Rotational levels of ⁹Be¹⁴N up to J = 60

For the ⁴Σ⁻ state of ⁹Be¹⁴N, with electron spin ignored, let ρ = r/(1.618 Å) > 0 be the scaled bond length and z = 1 − 1/ρ. At rotational quantum number J, in cm⁻¹,

H_J = 1.174(−d²/dρ² + J(J + 1)/ρ²) + V, V = 180600z² − 158000z³ − 399000z⁴ − 623000z⁵ + 3300000z⁶.

The constant B = 1.174 belongs to the reduced mass 5.4832 u. V was fitted to CCSD(T)/def2-TZVPP energies from 1.34 to 2.15 Å (rms error 20 cm⁻¹ about its unrounded minimum) and made to keep a single well outside that range; the rounded numbers define H_J.

Bound the lowest eigenvalue E(J) for J ≤ 60, and the rotational constant B₀ = 1.174⟨1/ρ²⟩ of the J = 0 state. All claims are about this model, not about experiment.

Bounds, including the coefficients of linear ones, the range of B₀'s percentage change and any figure marked "at least", are rounded outwards (lower ones down, upper ones up). Gaps and percentages come from the printed numbers.

By Sturm's theorem V ≥ 97560z² for all z < 1. The right side is Kratzer's potential, 97560/ρ² − 195120/ρ + 97560. Its 1/ρ² term joins the centrifugal one, leaving a Coulomb problem at any J. With g = 97560/1.174 = 83100.5111 and n = ½ + √(g + (J + ½)²),

E(J) ≥ 97560·(1 − g/n²).

At J = 0, n = 288.772026 and E ≥ 337.8; at J = 60, n = 295.051797 and E ≥ 4432.2. The curve 95800(z + 0.003)² − 2, also under V and with its own g = 81601.3629, gives a lower bound β on the next level when n is raised by 1.

Trial functions ρ^p exp(−bρ) have rational moments. For J = 0 take p = 389.7 and b = 388, so that (779.4 − k)⟨zᵏ⁺¹⟩ = (3.4 − 2k)⟨zᵏ⟩ + k⟨zᵏ⁻¹⟩ and ⟨z⟩ = 0.00436, ⟨z²⟩ = 0.00129253, ⟨z³⟩ = 1.023×10⁻⁵, ⟨z⁴⟩ = 4.960×10⁻⁶, ⟨z⁵⟩ = 2.33×10⁻⁸ and ⟨z⁶⟩ = 3.18×10⁻⁸. The kinetic energy is 1.174·388²/778.4 = 227.054 and ⟨V⟩ = 233.431 − 1.616 − 1.979 − 0.015 + 0.105. The sum ε, rounded up below, is an upper bound, and with the variance σ² Temple's lower bound is ε − σ²/(β − ε).

J | Kratzer's bound | p | b | ε | σ² | β | Temple's bound
0 | 337.8 | 389.7 | 388 | 456.99 | 343 | 1002.5 | 456.35
15 | 617.3 | 388.3 | 386 | 736.24 | 355 | 1280.7 | 735.58
30 | 1411.9 | 387.05 | 383 | 1534.14 | 372 | 2071.6 | 1533.44
45 | 2696.7 | 383.9 | 377 | 2836.29 | 413 | 3349.8 | 2835.48
60 | 4432.2 | 378.9 | 368 | 4618.85 | 475 | 5075.7 | 4617.80

At J = 60 the gap between the bounds, relative to the rotational energy 4162, is 4.5% with Kratzer's curve (300 ms) and 0.025% with Temple's (50 ms, given β). Mixing in the powers ρ^(p−2) to ρ^(p+2) gives [4618.6478, 4618.6493], or 3.6×10⁻⁵% (3 ms, given β, p and b), and with ρ^(p−4) to ρ^(p+4) the gap is 7.2×10⁻⁸% (5 ms). Those nine functions give 456.850331 ≤ E(0) ≤ 456.850332, 736.103327 ≤ E(15) ≤ 736.103328, 1533.995443 ≤ E(30) ≤ 1533.995445, 2836.125098 ≤ E(45) ≤ 2836.125100 and 4618.649089 ≤ E(60) ≤ 4618.649092.

H_J is linear in λ = J(J + 1), so E is a minimum of linear functions and concave in λ. It lies above the chord from λ = 0 to 3660, and below the line given by the J = 0 trial function, whose ⟨1/ρ²⟩ is 776²/(779.4·778.4). For all 61 values of J at once,

456.85 + 1.1371λ ≤ E(J) ≤ 456.99 + 1.16528λ.

At J = 30 (λ = 930) this reads 1514.353 ≤ E ≤ 1540.7004. The chord loses 20 there, against 120 for Kratzer's curve.

B₀ is the slope at λ = 0, so it lies between the slopes of the chords on either side. The operator is just as well defined for the unphysical λ = ±¼. Thirteen functions give E ≥ 456.55897875 at λ = −¼, E ≤ 456.85033165 at 0 and E ≥ 457.14168357 at ¼, so 1.1654076 ≤ B₀ ≤ 1.1654116. Zero-point motion thus changes the rotational constant of ⁹Be¹⁴N by −0.7319% to −0.7315%. Dunham's first-order estimate, with ω = 2√(1.174·180600) and a₁ = −158000/180600 − 2, is B + 3B²(1 + a₁)/ω = 1.165582, too high by at least 0.00017.

Concavity also makes the rigid rotor E(0) + B₀λ an upper bound. Its certified excess, beside the usual centrifugal estimate (1.174²/180600)λ², is:

J | excess | estimate
15 | [0.44482, 0.44579] | 0.43958
30 | [6.6839, 6.6877] | 6.6006
45 | [33.1189, 33.1273] | 32.701
60 | [103.593, 103.608] | 102.23

At J = 60 the estimate is too low by at least 1.3.

Gaps and ratios use the printed bounds unless stated. Intermediate decimals and uncertified values are each rounded from full precision.